A one-dimensional cluster A₂B with contact forces

The real line holds two bosons A of mass 3 and one particle B of mass 2. H = Σpᵢ²/2mᵢ + Σgᵢⱼδ(xᵢ − xⱼ) over three pairs (ħ = 1), where g(AA) = −4 and g(AB) = −1. Is A₂B stable, and where is the bottom E of its spectrum?

Decimal bounds, including those on the margin of stability, are rounded outwards (lower ones down, upper ones up). Percentages come from the printed bounds.

A pair of reduced mass μ has the cusp exp(−κ|x|), with κ = −μg: κ(AA) = 4 × 3/2 = 6 and κ(AB) = 1 × 6/5 = 6/5. So A₂ is bound at −½ × 6 × 4 = −12 and AB is bound at −½ × 6/5 × 1 = −3/5.

Hall–Post: the internal kinetic energy is the sum of the pairs' relative ones with weights (mᵢ + mⱼ)/8, and each weight divides that pair's energy. That gives E ≥ −12/(3/4) − 2 × (3/5)/(5/8) = −448/25 = −17.9200.

Barta: E is at least the least Hψ/ψ of any positive ψ. The product ψ of the three cusps cancels every δ, and decays in each gap at the rate a = Σκ of the pairs spanning it. With vᵢ = −∂ᵢ ln ψ/mᵢ, the two orderings up to reflection have
ordering | a | v | Hψ/ψ = −Σ½mv² | probability
AAB | 36/5, 12/5 | −12/5, 8/5, 6/5 | −216/25 − 96/25 − 36/25 = −348/25 | 6/7
ABA | 36/5, 36/5 | −12/5, 0, 12/5 | −216/25 − 216/25 = −432/25 | 1/7
The least value, in ABA, proves E ≥ −432/25 = −17.2800. The probabilities go as 1/Πa, halved for ABA with no separate mirror image, and averaging gives E ≤ −72/5 = −14.4000.

The v need not be a gradient. Squaring ∂ᵢ + mᵢvᵢ proves E ≥ −max Σ½mv² whenever the separation speeds of two neighbours, before and after their exchange, add up to at least −2g: 8 for AA and 2 for AB. The optimum rounds to this, with v reversed and negated in mirror images.
ordering | v | Σ½mv²
AAB | −2.45, 1.55, 1.36 | 14.4571
ABA | −2.19, 0, 2.19 | 14.3883
In AAB, for instance, AA has 2 × 4 = 8 and AB has −0.19 + 2.19 = 2 with ABA. Hence E ≥ −14.4571.

For an upper bound, let the rate in a gap depend freely on the two groups that it separates: a = 7.2 for A–AB and 2.6 for B–A₂.
ordering | probability | v | Σ½mv² | contacts Σga
AAB | 0.8471 | −2.4, 23/15, 1.3 | 13.86 | −28.8 − 2.6 = −31.4
ABA | 0.1529 | −2.4, 0, 2.4 | 17.28 | −7.2 − 7.2 = −14.4
The unrounded entries give E ≤ −14.4197, and sums of 3, 8 and 24 such functions, with identical particles told apart and then symmetrized, give −14.4248, −14.4297 and −14.4303 (0.56 s).

Against E ≤ −14.4303, relative gaps are 24% for Hall–Post, 20% for Barta and 0.10% for the unrounded v, whose bound is −14.4454 (10 ms). Uncertified, the optimum's multipliers (and the trial state) give probability 0.829 (0.839) to AAB and 0.171 (0.161) to ABA, while ⟨δ⟩ is 6.10 (6.10) for AA and 2.25 (2.24) for AB.

Thresholds are −12 for B + A₂ and −3/5 for A + AB. So A₂B is stable, by at least 2.4303 and at most 2.4454, against B + A₂.